Charge transfer with five strictly correlated electrons on 6 sites of a simple cubic lattice

A finite lattice model has five electrons, at most two per site. The sites are A (0,0,0), B (0,0,1), C (1,0,1), D (4,0,0), E (3,1,0), F (3,0,1). The Coulomb pair energy 60/r is rounded to w = 60, 42, 30, 24, 20, 19, 18, 15, 15 at squared distances r² = 1, 2, 4, 6, 9, 10, 11, 16, 17. A pair on one site has w = 90. For 0 ≤ x ≤ 1 the mean occupations are ρ = A 0.3 + x, B 0.4, C 0.5, D 0.9, E 2 − x, F 0.9. A plan is a mixture of configurations (lists of occupied sites) with these means, and V(x) is the least mean repulsion of any plan.

The pair energies are
   A  B  C  D  E  F
A 90 60 42 15 19 19
B    90 60 15 18 20
C       90 19 24 30
D          90 42 42
E             90 42
F                90

Lower bounds. For a potential u on the sites, let c be the least of repulsion minus summed u over the 126 configurations. Averaging over a plan gives V(x) ≥ c + Σ u_i ρ_i(x), a line of slope u_A − u_E. Each u below is optimal at the stated x, and a configuration that attains c is in brackets.
1. At x = 0, u = (1, 0, 26, 47, 104, 62) has c = 336 − 282 = 54 (ACDEE) and Σuρ = 319.4 − 103x, so V ≥ 373.4 − 103x.
2. At x = 1, u = (52, 22, 24, 0, 55, 19) has c = 327 − 183 = 144 (AACDE) and Σuρ = 163.5 − 3x, so V ≥ 307.5 − 3x.
3. Lines 1 and 2 cross at x ≈ 0.66, where u = (1, 0, 2, 25, 80, 38) has c = 292 − 144 = 148 (ABDEF) and Σuρ = 218 − 79x, so V ≥ 366 − 79x.
4. Lines 1 and 3 cross at x ≈ 0.31, where u = (1, 0, 4, 25, 82, 40) has c = 347 − 205 = 142 (ABEEF) and Σuρ = 224.8 − 81x, so V ≥ 366.8 − 81x.
5. Lines 2 and 3 cross at x ≈ 0.77, where u = (30, 0, 2, 25, 80, 38) has c = 322 − 203 = 119 (AADEF) and Σuρ = 226.7 − 50x, so V ≥ 345.7 − 50x.
6. Lines 2 and 5 cross at x ≈ 0.81, where u = (46, 16, 18, 0, 55, 13) has c = 327 − 165 = 162 (AACDE) and Σuρ = 150.9 − 9x, so V ≥ 312.9 − 9x.

Upper bounds. At both ends, and wherever the highest line changes, a plan attains it:
x = 0: 0.4 BDEEF + 0.3 CDEEF + 0.1 ACDEE + 0.1 ACEEF + 0.1 ADEEF costs 0.4·371 + 0.3·397 + 0.1·336 + 0.1·351 + 0.1·372 = 373.4.
Lines 1 and 4, x = 6.6/22 = 0.3: 0.4 BDEEF + 0.3 ACDEF + 0.1 ACDEE + 0.1 ACEEF + 0.1 ADEEF costs 0.4·371 + 0.3·294 + 0.1·336 + 0.1·351 + 0.1·372 = 342.5.
Lines 4 and 3, x = 0.8/2 = 0.4: 0.4 ACDEF + 0.3 BDEEF + 0.1 ABEEF + 0.1 ACDEE + 0.1 ADEEF costs 0.4·294 + 0.3·371 + 0.1·347 + 0.1·336 + 0.1·372 = 334.4.
Lines 3 and 5, x = 20.3/29 = 0.7: 0.4 ACDEF + 0.3 ABDEF + 0.1 ABEEF + 0.1 ACDEE + 0.1 ADEEF costs 0.4·294 + 0.3·292 + 0.1·347 + 0.1·336 + 0.1·372 = 310.7.
Lines 5 and 6, x = 32.8/41 = 0.8: 0.4 ACDEF + 0.3 ABDEF + 0.1 AADEF + 0.1 ABEEF + 0.1 ACDEE costs 0.4·294 + 0.3·292 + 0.1·322 + 0.1·347 + 0.1·336 = 305.7.
Lines 6 and 2, x = 5.4/6 = 0.9: 0.4 ACDEF + 0.3 ABDEF + 0.1 AACDE + 0.1 AADEF + 0.1 ABEEF costs 0.4·294 + 0.3·292 + 0.1·327 + 0.1·322 + 0.1·347 = 304.8.
x = 1: 0.4 ABDEF + 0.3 ACDEF + 0.1 AACDE + 0.1 AACEF + 0.1 AADEF costs 0.4·292 + 0.3·294 + 0.1·327 + 0.1·346 + 0.1·322 = 304.5.
Mixing neighbouring plans attains it in between, so V is exact throughout. Its greatest sag below its end-to-end chord is 14.47, and relative to that the largest gap was 58% with 2 lines, 14% with 3 or 4 and 3.6% with 5.

At a kink two potentials are optimal, so their difference stops a combination of counts n from fluctuating:
x | slope | in every optimal plan
0.3 | −103 → −81 | n(AB) = 1
0.4 | −81 → −79 | n(ABD) = 2
0.7 | −79 → −50 | n(A) = 1
0.8 | −50 → −9 | n(ABC) = 2
0.9 | −9 → −3 | n(DE) = 2
For any bias b between −50 and −9, V(x) − bx is least at x = 0.8.